Freezing one spin at a time: a lower bound for a seven-site cluster with nine bonds in the Hubbard model

The seven sites have one orbital each, and the nine bonds are 1–2–3–4, 1–3, 1–6, 1–7, 2–4, 2–5 and 3–5. The Hamiltonian is H = −t Σ hᵢⱼ + U Σ nᵢ↑nᵢ↓, where hᵢⱼ = Σσ (c†ᵢσ cⱼσ + h.c.) hops along a bond. Here t = 1 and U = 4, so energies are in units of t.

We bound E₀, the lowest energy of this finite lattice model with four electrons, from below using only 7×7 matrices.

Bounds are rounded outwards (lower ones down, upper ones up), unless marked “about”. Gaps and percentages come from the printed numbers.

The one-electron levels are −3.103, −1.146, 0 (twice), 1 (twice) and 2.249, so four free electrons close a shell below a gap of 1.146. Minimizing the one-body part and the interaction separately gives about −8.50. From above, the best determinant found, which breaks spin symmetry with |n↑ − n↓| up to 0.68, gives −6.3547 and a Lanczos vector of spin 0 over 441 determinants gives E₀ ≤ −6.9532, a correlation energy of 0.5985.

Every multiplet has a state with two electrons of each spin. Write H = H↑ + H↓, where H↑ has the up spins' one-body terms and half of the interaction. The down electrons don't move in H↑ (a Falicov–Kimball model), so its minimum is found by freezing them on two sites, raising those by 2, and filling the lowest two levels. H↓ has the same minimum. There are 21 patterns, in 9 symmetry classes, and all were bounded in interval arithmetic in <0.01 s. A bond is cut if just one of its ends holds a frozen electron.

frozen on | equivalent patterns | bonds cut | moving electrons there | energy ≥
{4, 6} | 4 | 3 | 0.11 | −3.7943
{4, 5} | 1 | 4 | 0.19 | −3.6895
{6, 7} | 1 | 2 | 0.19 | −3.5949
{2, 6} | 4 | 5 | 0.20 | −3.5848
{2, 4} | 4 | 4 | 0.22 | −3.5616
{1, 4} | 2 | 6 | 0.30 | −3.3235
{1, 6} | 2 | 3 | 0.24 | −3.3073
{2, 3} | 1 | 6 | 0.39 | −3.2492
{1, 2} | 2 | 6 | 0.40 | −3.0920

With {4, 6} frozen, the filled levels are −2.928 and −0.866, and the next is 0.447. Before rounding, the filled levels add up to the table's first energy, so E₀ ≥ 2×(−3.7943) = −7.5886. That closes 59% of the distance from −8.50 to the upper bound and leaves 106% of the correlation energy.

Nothing yet makes the frozen and the moving electrons share one density, as the two spins do at Sᶻ = 0 in any multiplet. Adding Σ wᵢ(nᵢ↑ − nᵢ↓) to H↑ and subtracting it from H↓ leaves H unchanged, and keeps the halves mirror images. A moving electron now pays wᵢ and a frozen one −wᵢ. The table gives mean densities per spin and site for the pattern above, each rounded on its own, and tuned values of w, with w₁ = 0.

equivalent sites | frozen | moving | trial state | w
1 | 0 | 0.51 | 0.36 | 0
2, 3 | 0 | 0.32 | 0.29 | −0.18
4, 5 | 1/2 | 0.18 | 0.21 | −0.38
6, 7 | 1/2 | 0.24 | 0.32 | −0.38

lowest patterns now | bonds cut | filled levels' sum ≥ | Σw over the pattern | energy ≥
{2, 6} | 5 | −4.0495 | −0.56 | −3.4895
{1, 6} | 3 | −3.8689 | −0.38 | −3.4889
{1, 4} | 6 | −3.8671 | −0.38 | −3.4871
{4, 6} | 3 | −4.2452 | −0.76 | −3.4852
{1, 2} | 6 | −3.6576 | −0.18 | −3.4776
{2, 4} | 4 | −4.0309 | −0.56 | −3.4709

So E₀ ≥ 2×(−3.4895) = −6.9790, and the gap shrinks by 96%, to 4.3% of the correlation energy. For other U and electron numbers N the same steps give:

U | N | a lowest pattern at w = 0 | bonds cut | E₀ ≥ | with tuned w | E₀ ≤ (determinant)
−4 | 4 | {1, 2} | 6 | −12.730 | −12.578 | −11.526
0.5 | 4 | {4, 5} | 4 | −8.309 | −8.209 | −8.184
2 | 4 | {4, 6} | 3 | −7.885 | −7.541 | −7.261
8 | 4 | {4, 6} | 3 | −7.303 | −6.445 | −5.186
16 | 4 | {4, 6} | 3 | −7.075 | −6.033 | −4.403
4 | 2 | {6} | 1 | −6.161 | −5.642 | −5.399
4 | 6 | {2, 6, 7} | 6 | −6.327 | −6.162 | −5.134
4 | 8 | {1, 2, 3, 4} | 4 | −2.664 | −1.538 | −0.295
4 | 10 | {1, 2, 3, 4, 5} | 2 | 5.767 | 6.352 | 7.222